Freezing one spin at a time: a lower bound for borepin in the Hubbard model

The molecule is C₆H₇B, with the SMILES B1C=CC=CC=C1. Its seven heavy atoms, numbered in that order, have one π orbital each, and the seven bonds are 1–2–…–7 and 1–7. The Hamiltonian is H = −t Σ hᵢⱼ + Σ εᵢnᵢ + U Σ nᵢ↑nᵢ↓, where hᵢⱼ = Σσ (c†ᵢσ cⱼσ + h.c.) hops along a bond. Here t = 1 and U = 4, so energies are in units of t. The site energy εᵢ is 3 on boron 1, and 0 elsewhere.

We bound E₀, the lowest energy of this finite lattice model with six π electrons, from below using only 7×7 matrices.

Bounds are rounded outwards (lower ones down, upper ones up), unless marked “about”. Gaps and percentages come from the printed numbers.

The Hückel levels are −1.858, −1.247, −0.747, 0.445, 1, 1.802 and 3.604, so six free electrons close a shell below a gap of 1.192. Minimizing the one-body part and the interaction separately gives about −7.70. From above, the best determinant found, which breaks spin symmetry with |n↑ − n↓| up to 0.77, gives −3.013 and a Lanczos vector of spin 0 over 1225 determinants gives E₀ ≤ −3.836, a correlation energy of 0.823.

Every multiplet has a state with three electrons of each spin. Write H = H↑ + H↓, where H↑ has the up spins' one-body terms and half of the interaction. The down electrons don't move in H↑ (a Falicov–Kimball model), so its minimum is found by freezing them on three atoms, raising those by 2, and filling the lowest three levels. H↓ has the same minimum. There are 35 patterns, in 19 symmetry classes, and all were bounded in interval arithmetic in <0.01 s. These are the lowest eight and the highest two. A bond is cut if just one of its ends holds a frozen electron.

frozen on | equivalent patterns | bonds cut | moving electrons there | energy ≥
{1, 2, 4} | 2 | 4 | 0.34 | −2.5755
{1, 2, 6} | 2 | 4 | 0.34 | −2.5517
{1, 3, 5} | 2 | 6 | 0.40 | −2.5209
{1, 3, 4} | 2 | 4 | 0.36 | −2.5059
{1, 3, 6} | 1 | 6 | 0.41 | −2.4995
{1, 2, 7} | 1 | 2 | 0.35 | −2.4262
{1, 2, 5} | 2 | 4 | 0.45 | −2.3518
{1, 2, 3} | 2 | 2 | 0.37 | −2.3044
{2, 3, 4} | 2 | 2 | 0.91 | −1.5267
{2, 3, 7} | 2 | 4 | 0.84 | −1.4961

With {1, 2, 4} frozen, the filled levels are −1.562, −0.776 and −0.238, and the next is 1.213. Before rounding, the filled levels add up to the table's first energy, so E₀ ≥ 2×(−2.5755) = −5.1510. That closes 66% of the distance from −7.70 to the upper bound and leaves 160% of the correlation energy.

Nothing yet makes the frozen and the moving electrons share one density, as the two spins do at Sᶻ = 0 in any multiplet. Adding Σ wᵢ(nᵢ↑ − nᵢ↓) to H↑ and subtracting it from H↓ leaves H unchanged, and keeps the halves mirror images. A moving electron now pays wᵢ and a frozen one −wᵢ. The table gives mean densities per spin and atom for the pattern above, each rounded on its own, and tuned values of w, with w₁ = 0.

equivalent atoms | frozen | moving | trial state | w
1 | 1 | 0.03 | 0.12 | 0
2, 7 | 1/2 | 0.42 | 0.48 | 0.46
3, 6 | 0 | 0.62 | 0.48 | 0.47
4, 5 | 1/2 | 0.44 | 0.49 | 0.46

lowest patterns now | bonds cut | filled levels' sum ≥ | Σw over the pattern | energy ≥
{3, 4, 6} | 4 | −0.7226 | 1.4 | −2.1226
{1, 2, 4} | 4 | −1.1997 | 0.92 | −2.1197
{2, 4, 6} | 6 | −0.7291 | 1.39 | −2.1191
{1, 2, 6} | 4 | −1.1821 | 0.93 | −2.1121
{1, 3, 5} | 6 | −1.1579 | 0.93 | −2.0879
{1, 3, 6} | 6 | −1.1426 | 0.94 | −2.0826

So E₀ ≥ 2×(−2.1226) = −4.2452, and the gap shrinks by 69%, to 50% of the correlation energy. For other electron numbers N the same steps give:

U | N | a lowest pattern at w = 0 | bonds cut | E₀ ≥ | with tuned w | E₀ ≤ (determinant)
4 | 4 | {1, 2} | 2 | −5.775 | −5.138 | −4.107
4 | 8 | {1, 3, 4, 6} | 6 | −0.753 | 1.360 | 2.590